Envelope bounds from Coulomb and oscillator tangents

(a) A particle in three dimensions has H = −∇² + V with V = √r/2 − 8/r (ħ²/2m = 1). E(n, ℓ) is the level with n radial nodes and angular momentum ℓ. Enclose E(0, 1), E(0, 4) and E(1, 5).
(b) As in (a), with V = 4√r − 8/r.
(c) As in (a), with V = 8√r − 8/r.

Bounds are rounded outwards (lower ones down, upper ones up). Percentage gaps come from the rounded numbers as printed.

(a) Here V′ = 1/(4√r) + 8/r², and
  (r²V′)′ = 3√r/8 ≥ 0
  (V′/r)′ = −3/(8r^(5/2)) − 24/r⁴ ≤ 0
So V is convex in −1/r and concave in r². It lies above each tangent A − Z/r, with levels A − Z²/(2n + 2ℓ + 2)², and below each tangent B + ω²r², with levels B + ω(4n + 2ℓ + 3).

E(0, 1). The best Coulomb contact solves r³V′ = 8, near r = 0.971. At r = 1, Z = r²V′ = 33/4 and A = V + rV′ = 3/4, so E ≥ 3/4 − (33/16)² = −897/256 > −3.51. For the oscillator r³V′ = 25/2 near 1.48. At r = 16/9, ω² = V′/(2r) = 783/1024 and B = V − rV′/2 = −25/4, so E ≤ −25/4 + 5√(783/1024) = 15√87/32 − 25/4 < −1.87.

E(0, 4). The best Coulomb contact solves r³V′ = 50, near r = 4.73. At r = 121/25, Z = r²V′ = 5331/500 and A = V + rV′ = 33/20, so E ≥ 33/20 − (5331/5000)² > 0.51. For the oscillator r³V′ = 121/2 near 5.42. At r = 49/9, ω² = V′/(2r) = 32589/941192 and B = V − rV′/2 = −521/392, so E ≤ −521/392 + 11√(32589/941192) < 0.72.

E(1, 5). The best Coulomb contact solves r³V′ = 98, near r = 7.48. At r = 64/9, Z = r²V′ = 344/27 and A = V + rV′ = 2, so E ≥ 2 − (172/189)² = 41858/35721 > 1.17. For the oscillator r³V′ = 289/2 near 9.46. At r = 9, ω² = V′/(2r) = 59/5832 and B = V − rV′/2 = −5/24, so E ≤ −5/24 + 17√(59/5832) < 1.51.

The bounds, and their gap as a share of the state's kinetic energy, are
level | lower | upper | numerical (uncertified) | kinetic energy (uncertified) | gap
E(0, 1) | −3.51 | −1.87 | −3.460 | 4.26 | 38%
E(0, 4) | 0.51 | 0.72 | 0.551 | 1.13 | 19%
E(1, 5) | 1.17 | 1.51 | 1.268 | 0.903 | 38%

(b) Here V′ = 2/√r + 8/r², and
  (r²V′)′ = 3√r ≥ 0
  (V′/r)′ = −3/r^(5/2) − 24/r⁴ ≤ 0
So V is convex in −1/r and concave in r².

E(0, 1). The best Coulomb contact solves r³V′ = 8, near r = 0.839. At r = 49/64, Z = r²V′ = 2391/256 and A = V + rV′ = 21/4, so E ≥ 21/4 − (2391/1024)² > −0.21. For the oscillator r³V′ = 25/2 near 1.18. At r = 49/36, ω² = V′/(2r) = 260712/117649 and B = V − rV′/2 = −521/98, so E ≤ −521/98 + 5√(260712/117649) < 2.13.

E(0, 4). The best Coulomb contact solves r³V′ = 50, near r = 2.84. At r = 25/9, Z = r²V′ = 466/27 and A = V + rV′ = 10, so E ≥ 10 − (233/135)² > 7.02. For the oscillator r³V′ = 121/2 near 3.15. At r = 49/16, ω² = V′/(2r) = 38336/117649 and B = V − rV′/2 = 261/196, so E ≤ 261/196 + 11√(38336/117649) < 7.62.

E(1, 5). The best Coulomb contact solves r³V′ = 98, near r = 4.04. At r = 4, Z = r²V′ = 24 and A = V + rV′ = 12, so E ≥ 12 − (12/7)² = 444/49 > 9.06. For the oscillator r³V′ = 289/2 near 4.88. At r = 49/9, ω² = V′/(2r) = 12177/117649 and B = V − rV′/2 = 235/49, so E ≤ 235/49 + 17√(12177/117649) < 10.27.

The bounds, and their gap as a share of the state's kinetic energy, are
level | lower | upper | numerical (uncertified) | kinetic energy (uncertified) | gap
E(0, 1) | −0.21 | 2.13 | 0.125 | 5.79 | 40%
E(0, 4) | 7.02 | 7.62 | 7.237 | 3.14 | 19%
E(1, 5) | 9.06 | 10.27 | 9.588 | 3.12 | 39%

(c) Here V′ = 4/√r + 8/r², and
  (r²V′)′ = 6√r ≥ 0
  (V′/r)′ = −6/r^(5/2) − 24/r⁴ ≤ 0
So V is convex in −1/r and concave in r².

E(0, 1). The best Coulomb contact solves r³V′ = 8, near r = 0.754. At r = 25/36, Z = r²V′ = 557/54 and A = V + rV′ = 10, so E ≥ 10 − (557/216)² > 3.35. For the oscillator r³V′ = 25/2 near 1.03. At r = 1, ω² = V′/(2r) = 6 and B = V − rV′/2 = −6, so E ≤ −6 + 5√6 < 6.25.

E(0, 4). The best Coulomb contact solves r³V′ = 50, near r = 2.29. At r = 9/4, Z = r²V′ = 43/2 and A = V + rV′ = 18, so E ≥ 18 − (43/20)² = 5351/400 > 13.37. For the oscillator r³V′ = 121/2 near 2.52. At r = 64/25, ω² = V′/(2r) = 47625/65536 and B = V − rV′/2 = 393/80, so E ≤ 393/80 + 11√(47625/65536) < 14.29.

E(1, 5). The best Coulomb contact solves r³V′ = 98, near r = 3.19. At r = 49/16, Z = r²V′ = 471/16 and A = V + rV′ = 21, so E ≥ 21 − (471/224)² > 16.57. For the oscillator r³V′ = 289/2 near 3.82. At r = 4, ω² = V′/(2r) = 5/16 and B = V − rV′/2 = 9, so E ≤ 9 + 17√(5/16) = 9 + 17√5/4 < 18.51.

The bounds, and their gap as a share of the state's kinetic energy, are
level | lower | upper | numerical (uncertified) | kinetic energy (uncertified) | gap
E(0, 1) | 3.35 | 6.25 | 3.953 | 7.22 | 40%
E(0, 4) | 13.37 | 14.29 | 13.755 | 4.86 | 19%
E(1, 5) | 16.57 | 18.51 | 17.520 | 5.02 | 39%